When do the charges 3 and −4 bind the state (0,2,0)?

An electron in ℝ³ has H = −½Δ − 3/r_A + 4/r_B in atomic units, with A and B fixed R apart. In ξ = (r_A+r_B)/R and η = (r_B−r_A)/R, that state has axial angular momentum m = 0, no node in ξ and 2 nodes in η. We enclose the critical distance R* beyond which its energy E is negative.

Bounds are rounded outwards (lower ones down, upper ones up). Gaps and percentages come from the printed bounds, and the last table's shares are rounded down.

Far apart it is A's n = 3 parabolic state with n₁ = 0 and n₂ = 2, and E ≈ −1/2 + 4/R + 12/R², whose first two terms cancel at R = 8. By scaling, a level once bound stays so as R grows. At zero energy, 2r_Ar_B·H splits into X = −∂(ξ²−1)∂ + Rξ and Y = −∂(1−η²)∂ − 7Rη. The state is bound exactly when X's lowest eigenvalue α and Y's third β have α + β < 0.
Put κ² = 2R and x = κ(ξ−1). Expand in Laguerre functions, f = e^(−x/2) Σ cₖLₖ(x). X is the diagonal κ(2k+1) + κ²/2 + ¼, plus D†D with D = x d/dx + ½. D†D is a sum of squares, Σ ¼[k·cₖ₋₁ − (k+1)cₖ₊₁]². On series Σ (2l+1)uₗPₗ(η) of Legendre polynomials, Y has the form Σ [(2l+1)(l²+l−7R)uₗ² + 7R(l+1)(uₗ−uₗ₊₁)²]. Dropping squares lowers every eigenvalue, setting coefficients to zero raises it, and the negative pivots of Gaussian elimination count a form's negative eigenvalues. Forms are shown rounded, but their pivots come from the exact ones.

Take κ = 4.4, so R = 9.68, and drop the squares that reach k ≥ 2 or l ≥ 10. X − 14 leaves a tail ≥ 17.9 and
0.33c₀² + 9.13c₁² + 0.25c₁²,
with the pivots 0.330 (c₀), 9.38 (c₁), so α ≥ 14. Y + 14 leaves a tail ≥ 56.2 and this matrix:
l | diagonal | to l+1 | pivot
0 | 14 | −67.76 | 14.0
1 | 48 | −135.5 | −280
2 | 100 | −203.3 | 166
3 | 182 | −271.0 | −67.5
4 | 306 | −338.8 | 1394
5 | 484 | −406.6 | 402
6 | 728 | −474.3 | 316
7 | 1050 | −542.1 | 339
8 | 1462 | −609.8 | 595
9 | 1298 | – | 674
With 2 negative pivots, β ≥ −14, so R* ≥ 9.68.

Take κ = 4.6, so R = 10.58, and zero the coefficients with k ≥ 2 or l ≥ 10. X − 16 leaves the form
−0.57c₀² + 8.63c₁² + 0.25c₁² + 0.25c₀² + 0.25(2c₁)²,
with the pivots −0.320 (c₀), 9.88 (c₁), so α < 16. Y + 16 leaves this matrix:
l | diagonal | to l+1 | pivot
0 | 16 | −74.06 | 16.0
1 | 54 | −148.1 | −289
2 | 110 | −222.2 | 186
3 | 196 | −296.2 | −69.4
4 | 324 | −370.3 | 1588
5 | 506 | −444.4 | 420
6 | 754 | −518.4 | 283
7 | 1080 | −592.5 | 132
8 | 1496 | −666.5 | −1166
9 | 2014 | – | 2395
With 3 negative pivots, β < −16, so R* < 10.58.

With R tuned, longer cuts close in on R*:
Laguerre terms | Legendre terms | R* ≥ | R* < | gap/R* | time
2 | 4 | 3.83 | none | – | 8 ms
2 | 6 | 7.6 | 32.8 | 248% | 7 ms
2 | 8 | 9.1 | 10.8 | 17% | 9 ms
2 | 10 | 10.01 | 10.16 | 1.5% | 10 ms
3 | 12 | 10.14145 | 10.14229 | 0.0083% | 20 ms
4 | 14 | 10.14172 | 10.14223 | 0.0050% | 20 ms
6 | 14 | 10.1421837 | 10.1421906 | 6.8×10⁻⁵% | 20 ms
The estimate 8 was 21% too small.

Past 10.1, separation at E < 0 encloses the energy:
R | E | share of −1/2, at least | large-R series
11 | [−0.0403, −0.0402] | 8.0% | −0.0372
13 | [−0.119, −0.118] | 23% | −0.121
16 | [−0.200, −0.199] | 39% | −0.203
20 | [−0.268, −0.267] | 53% | −0.270
30 | [−0.353, −0.352] | 70% | −0.353
51 | [−0.417, −0.416] | 83% | −0.417